Contact forces on a line: energy bounds for ABC with masses 1 : 6 : 3

Particles on a continuous line, at zero total momentum, have H = Σpᵢ²/2mᵢ − Σgᵢⱼ δ(xᵢ − xⱼ), with ħ = 1, masses m_A = 1, m_B = 6 and m_C = 3, and couplings g_AC = 3, g_BC = 1 and g_AB = 1, 2 or 5. Bound the bottom E of the spectrum of ABC, and test its stability.

Bounds given as decimals are rounded outwards (lower ones down, upper ones up), and decimal values of ε down. Percentages come from the printed numbers.

Pairs. If the kinetic energy is shared out as Σaᵢⱼpᵢⱼ², with pᵢⱼ conjugate to xᵢ − xⱼ, each attractive pair contributes at least −g²/4a. With μ the reduced mass, the naive a = 1/(4μ) drops the pairs' overall motion, and Hall and Post's a = (mᵢ + mⱼ)/(2μΣm) does not. Their optimized version also mixes spectators' momenta into each pᵢⱼ (particles are numbered alphabetically). Percentages are gaps to the best upper bound, relative to its size.
For g_AB = 1, the attractive pairs AB, AC and BC get a = (7/24, 1/3, 1/8) and E ≥ −6/7 − 27/4 − 2 = −269/28 (60%), or a = (49/120, 4/15, 9/40) and E ≥ −30/49 − 135/16 − 10/9 ≥ −10.161 (69%). With p₁₂ = (p₁ − p₂)/2 − (1/11)p₃, p₁₃ = (p₁ − p₃)/2 − (2/9)p₂ and p₂₃ = (p₂ − p₃)/2 − (1/7)p₁, the shares can be a = (0.21603, 0.56956, 0.16989), rounded down, and E ≥ −6.580 (9.6%).
For g_AB = 2, the attractive pairs AB, AC and BC get a = (7/24, 1/3, 1/8) and E ≥ −24/7 − 27/4 − 2 = −341/28 (48%), or a = (49/120, 4/15, 9/40) and E ≥ −120/49 − 135/16 − 10/9 ≥ −11.998 (46%). With p₁₂ = (p₁ − p₂)/2 − (1/7)p₃, p₁₃ = (p₁ − p₃)/2 − (1/7)p₂ and p₂₃ = (p₂ − p₃)/2, the shares can be a = (0.34580, 0.48783, 0.14366), rounded down, and E ≥ −9.245 (13%).
For g_AB = 5, the attractive pairs AB, AC and BC get a = (7/24, 1/3, 1/8) and E ≥ −150/7 − 27/4 − 2 = −845/28 (57%), or a = (49/120, 4/15, 9/40) and E ≥ −750/49 − 135/16 − 10/9 ≥ −24.86 (30%). With p₁₂ = (p₁ − p₂)/2 − (1/5)p₃, p₁₃ = (p₁ − p₃)/2 + (1/30)p₂ and p₂₃ = (p₂ − p₃)/2 + (5/22)p₁, the shares can be a = (0.49504, 0.37128, 0.099834), rounded down, and E ≥ −21.19 (10%).

Orderings. Cut space into the orderings of the particles, and split each contact's g into shares y and y′ for the two orderings that meet there. In one ordering, give the particles numbers u that step up by y from left to right. Completing the squares |∂ᵢΨ + 2mᵢuᵢΨ|², with Σmu shifted to 0, absorbs those shares and leaves the energy ε = −2[Σmu² − (Σmu)²/Σm], so E ≥ min ε. One choice is y = g/2. Another is Barta's, 2mᵢuᵢ = −∂ᵢ ln ψ for ψ = exp(−Σκᵢⱼ|xᵢ − xⱼ|) with κ = μg, and then ε is ψ's local energy. Mirror images are counted together.
For g_AB = 1, κ = 6/7 (AB), 9/4 (AC) and 2 (BC).
ordering | ε for y = g/2 | 2mu from ψ | its ε
ABC | −9/5 | −87/28, −8/7, 17/4 | −445/56
ACB | −141/20 | −87/28, 1/4, 20/7 | −309/56
BAC | −321/20 | −20/7, −39/28, 17/4 | −261/56
Halving is limited by BAC, where u = (0, 1/2, 2) and E ≥ −2[49/4 − (13/2)²/10] = −321/20 (167%). Barta's choice is limited by ABC, and gives E ≥ −445/56 (32%).
For g_AB = 2, κ = 12/7 (AB), 9/4 (AC) and 2 (BC).
ordering | ε for y = g/2 | 2mu from ψ | its ε
ABC | −69/20 | −111/28, −2/7, 17/4 | −87/8
ACB | −141/20 | −111/28, 1/4, 26/7 | −505/56
BAC | −501/20 | −26/7, −15/28, 17/4 | −241/56
Halving is limited by BAC, where u = (0, 1, 5/2) and E ≥ −2[79/4 − (17/2)²/10] = −501/20 (205%). Barta's choice is limited by ABC, and gives E ≥ −87/8 (32%).
For g_AB = 5, κ = 30/7 (AB), 9/4 (AC) and 2 (BC).
ordering | ε for y = g/2 | 2mu from ψ | its ε
ABC | −69/5 | −183/28, 16/7, 17/4 | −1389/56
ACB | −141/20 | −183/28, 1/4, 44/7 | −1381/56
BAC | −1329/20 | −44/7, 57/28, 17/4 | −67/8
Halving is limited by BAC, where u = (0, 5/2, 4) and E ≥ −2[217/4 − (29/2)²/10] = −1329/20 (246%). Barta's choice is limited by ABC, and gives E ≥ −1389/56 (29%).

Best shares. Maximizing min ε, with y + y′ ≥ g at each contact, is a convex problem, whose solution is rounded here. The last column compares its multipliers with the orderings' probabilities in the best one-term trial state, each rounded so that they add up to 1. For g_AB = 1:
ordering | y | ε | probability
ABC | 1.27, 0.7 | −6.029 | 0.354 / 0.302
ACB | 1.58, 0.3 | −6.064 | 0.393 / 0.415
BAC | −0.27, 1.42 | −6.059 | 0.253 / 0.283
So E ≥ −6.064, and with six decimals in y, E ≥ −6.050 (0.73%, 0.05 s).
For g_AB = 2:
ordering | y | ε | probability
ABC | 1.7, 0.66 | −8.378 | 0.386 / 0.341
ACB | 1.86, 0.34 | −8.300 | 0.374 / 0.365
BAC | 0.3, 1.14 | −8.353 | 0.240 / 0.294
So E ≥ −8.378, and with six decimals in y, E ≥ −8.343 (1.6%, 0.01 s).
For g_AB = 5:
ordering | y | ε | probability
ABC | 3.01, 0.57 | −19.74 | 0.428 / 0.395
ACB | 2.96, 0.43 | −19.72 | 0.319 / 0.281
BAC | 1.99, 0.04 | −19.59 | 0.253 / 0.324
So E ≥ −19.74, and with six decimals in y, E ≥ −19.69 (2.7%, 0.02 s).

Upper bounds. The state exp(−Σ c × gap between neighbours) is continuous if each rate c depends only on the two groups that the gap separates, and an ordering then has weight Π1/c, as does its mirror image.
For g_AB = 1, ψ has c = 87/28 (A|BC), 20/7 (B|AC) and 17/4 (C|AB), and the weighted mean of its ε gives E ≤ −5.936. Rates (3, 3.2, 4.4) give −5.974, and a sum of six such terms gives −6.006 (0.7 s).
For g_AB = 2, ψ has c = 111/28 (A|BC), 26/7 (B|AC) and 17/4 (C|AB), and the weighted mean of its ε gives E ≤ −8.029. Rates (3.7, 4.3, 4.6) give −8.147, and a sum of six such terms gives −8.209 (0.7 s).
For g_AB = 5, ψ has c = 183/28 (A|BC), 44/7 (B|AC) and 17/4 (C|AB), and the weighted mean of its ε gives E ≤ −18.47. Rates (6, 7.3, 5.2) give −18.99, and a sum of six such terms gives −19.18 (0.8 s).

Result. The same method bounds the fragments, whose energies are the break-up thresholds. For g_AB = 1, −6.050 ≤ E ≤ −6.006. The thresholds obey E(AC) ≥ −27/8, E(BC) ≥ −1 and E(AB) ≥ −3/7, so ABC is stable by at least 2.6. For g_AB = 2, −8.343 ≤ E ≤ −8.209. The thresholds obey E(AC) ≥ −27/8, E(AB) ≥ −12/7 and E(BC) ≥ −1, so ABC is stable by at least 4.8. For g_AB = 5, −19.69 ≤ E ≤ −19.18. The thresholds obey E(AB) ≥ −75/7, E(AC) ≥ −27/8 and E(BC) ≥ −1, so ABC is stable by at least 8.4.